Freezing one spin at a time: a lower bound for a 12-site piece of the triangular lattice in the Hubbard model

The sites, with one orbital each, lie on a triangular grid:

 1   2       3   4
   5   6       7   8
         9  10  11
      12

The 17 nearest-neighbour bonds are 1–2, 3–4, 5–6, 7–8, 9–10–11, 1–5, 2–5, 2–6, 3–7, 4–7, 4–8, 6–9, 7–10, 7–11, 8–11 and 9–12. The Hamiltonian is H = −t Σ hᵢⱼ + U Σ nᵢ↑nᵢ↓, where hᵢⱼ = Σσ (c†ᵢσ cⱼσ + h.c.) hops along a bond. Here t = −1 and U = 4, so energies are in units of |t|.

We bound E₀, the lowest energy of this finite lattice model with 12 electrons, from below using only 12×12 matrices.

Bounds are rounded outwards (lower ones down, upper ones up), unless marked “about”. Gaps and percentages come from the printed numbers.

The one-electron levels are −2.157, −1.721, −1.528, −1.246, −1, −0.771, 0, 0.097, 0.831, 1.566, 2.664 and 3.264, so 12 free electrons close a shell below a gap of 0.771. Minimizing the one-body part and the interaction separately gives about −16.85. From above, the best determinant found, which breaks spin symmetry with |n↑ − n↓| up to 0.88, gives −6.309 and a Lanczos vector of spin 0 over 853,776 determinants gives E₀ ≤ −7.585, a correlation energy of 1.276.

Every multiplet has a state with six electrons of each spin. Write H = H↑ + H↓, where H↑ has the up spins' one-body terms and half of the interaction. The down electrons don't move in H↑ (a Falicov–Kimball model), so its minimum is found by freezing them on six sites, raising those by 2, and filling the lowest six levels. H↓ has the same minimum. There are 924 patterns, in 672 symmetry classes, and all were bounded in interval arithmetic in 0.03 s. These are the lowest eight and the highest two. A bond is cut if just one of its ends holds a frozen electron.

frozen on | equivalent patterns | bonds cut | moving electrons there | energy ≥
{1, 3, 6, 8, 10, 12} | 1 | 14 | 1.18 | −5.0303
{1, 3, 6, 8, 9, 10} | 1 | 12 | 1.24 | −4.7803
{1, 4, 6, 8, 10, 12} | 1 | 13 | 1.24 | −4.7510
{1, 4, 6, 10, 11, 12} | 1 | 13 | 1.18 | −4.7260
{2, 3, 6, 8, 10, 12} | 2 | 13 | 1.22 | −4.7211
{1, 3, 6, 10, 11, 12} | 1 | 12 | 1.30 | −4.6874
{1, 3, 6, 8, 11, 12} | 1 | 12 | 1.30 | −4.6636
{1, 3, 6, 8, 9, 11} | 1 | 12 | 1.23 | −4.6352
{1, 2, 5, 7, 8, 11} | 1 | 7 | 1.89 | −3.2091
{1, 2, 3, 4, 5, 7} | 1 | 6 | 1.87 | −3.1856

With {1, 3, 6, 8, 10, 12} frozen, the filled levels are −1.474, −1.272, −1, −0.674, −0.457 and −0.153, and the next is 2.000. No pattern cuts more than its 14 bonds. Before rounding, the filled levels add up to the table's first energy, so E₀ ≥ 2×(−5.0303) = −10.0606. That closes 73% of the distance from −16.85 to the upper bound and leaves 194% of the correlation energy.

Nothing yet makes the frozen and the moving electrons share one density, as the two spins do at Sᶻ = 0 in any multiplet. Adding Σ wᵢ(nᵢ↑ − nᵢ↓) to H↑ and subtracting it from H↓ leaves H unchanged, and keeps the halves mirror images. A moving electron now pays wᵢ and a frozen one −wᵢ. The table gives mean densities per spin and site for the pattern above, each rounded on its own, and tuned values of w, with w₁ = 0.

equivalent sites | frozen | moving | trial state | w
1 | 1 | 0.21 | 0.52 | 0
2, 5 | 0 | 0.82 | 0.48 | 0.07
3 | 1 | 0.19 | 0.49 | −0.03
4 | 0 | 0.82 | 0.51 | 0.1
6 | 1 | 0.22 | 0.52 | −0.11
7 | 0 | 0.78 | 0.54 | 0.19
8 | 1 | 0.24 | 0.48 | 0.03
9 | 0 | 0.77 | 0.50 | 0.01
10 | 1 | 0.22 | 0.49 | 0.01
11 | 0 | 0.82 | 0.51 | 0.1
12 | 1 | 0.10 | 0.50 | −0.12

lowest patterns now | bonds cut | filled levels' sum ≥ | Σw over the pattern | energy ≥
{1, 4, 6, 10, 11, 12} | 13 | −4.4411 | −0.02 | −4.4211
{1, 4, 6, 7, 9, 11} | 13 | −4.1298 | 0.29 | −4.4198
{1, 2, 4, 7, 9, 11} | 13 | −3.9462 | 0.47 | −4.4162
{2, 4, 5, 7, 9, 11} | 14 | −3.8758 | 0.54 | −4.4158
{1, 4, 6, 7, 8, 9} | 11 | −4.1949 | 0.22 | −4.4149
{1, 3, 6, 8, 10, 12} | 14 | −4.6337 | −0.22 | −4.4137

So E₀ ≥ 2×(−4.4211) = −8.8422, and the gap shrinks by 49%, to 99% of the correlation energy. For other U and electron numbers N the same steps give:

U | N | a lowest pattern at w = 0 | bonds cut | E₀ ≥ | with tuned w | E₀ ≤ (determinant)
−4 | 12 | {2, 4, 5, 7, 9, 11} | 14 | −34.061 | −33.050 | −31.378
0.5 | 12 | {1, 3, 6, 8, 10, 12} | 14 | −15.723 | −15.324 | −15.258
2 | 12 | {1, 3, 6, 8, 10, 12} | 14 | −12.873 | −11.614 | −10.573
8 | 12 | {1, 3, 6, 8, 10, 12} | 14 | −6.599 | −5.842 | −3.420
16 | 12 | {1, 3, 6, 8, 10, 12} | 14 | −3.617 | −3.326 | −1.741
4 | 6 | {1, 2, 5} | 2 | −10.386 | −9.587 | −8.646
4 | 8 | {1, 2, 5, 12} | 3 | −11.979 | −11.038 | −9.224
4 | 10 | {3, 4, 6, 10, 12} | 10 | −11.744 | −10.806 | −8.322
4 | 14 | {2, 3, 4, 8, 9, 10, 11} | 10 | −4.257 | −4.014 | −2.045
4 | 16 | {2, 4, 5, 6, 7, 9, 10, 11} | 8 | 2.009 | 2.794 | 4.464
4 | 18 | {1, 2, 4, 5, 6, 7, 8, 9, 10} | 6 | 10.167 | 10.946 | 12.062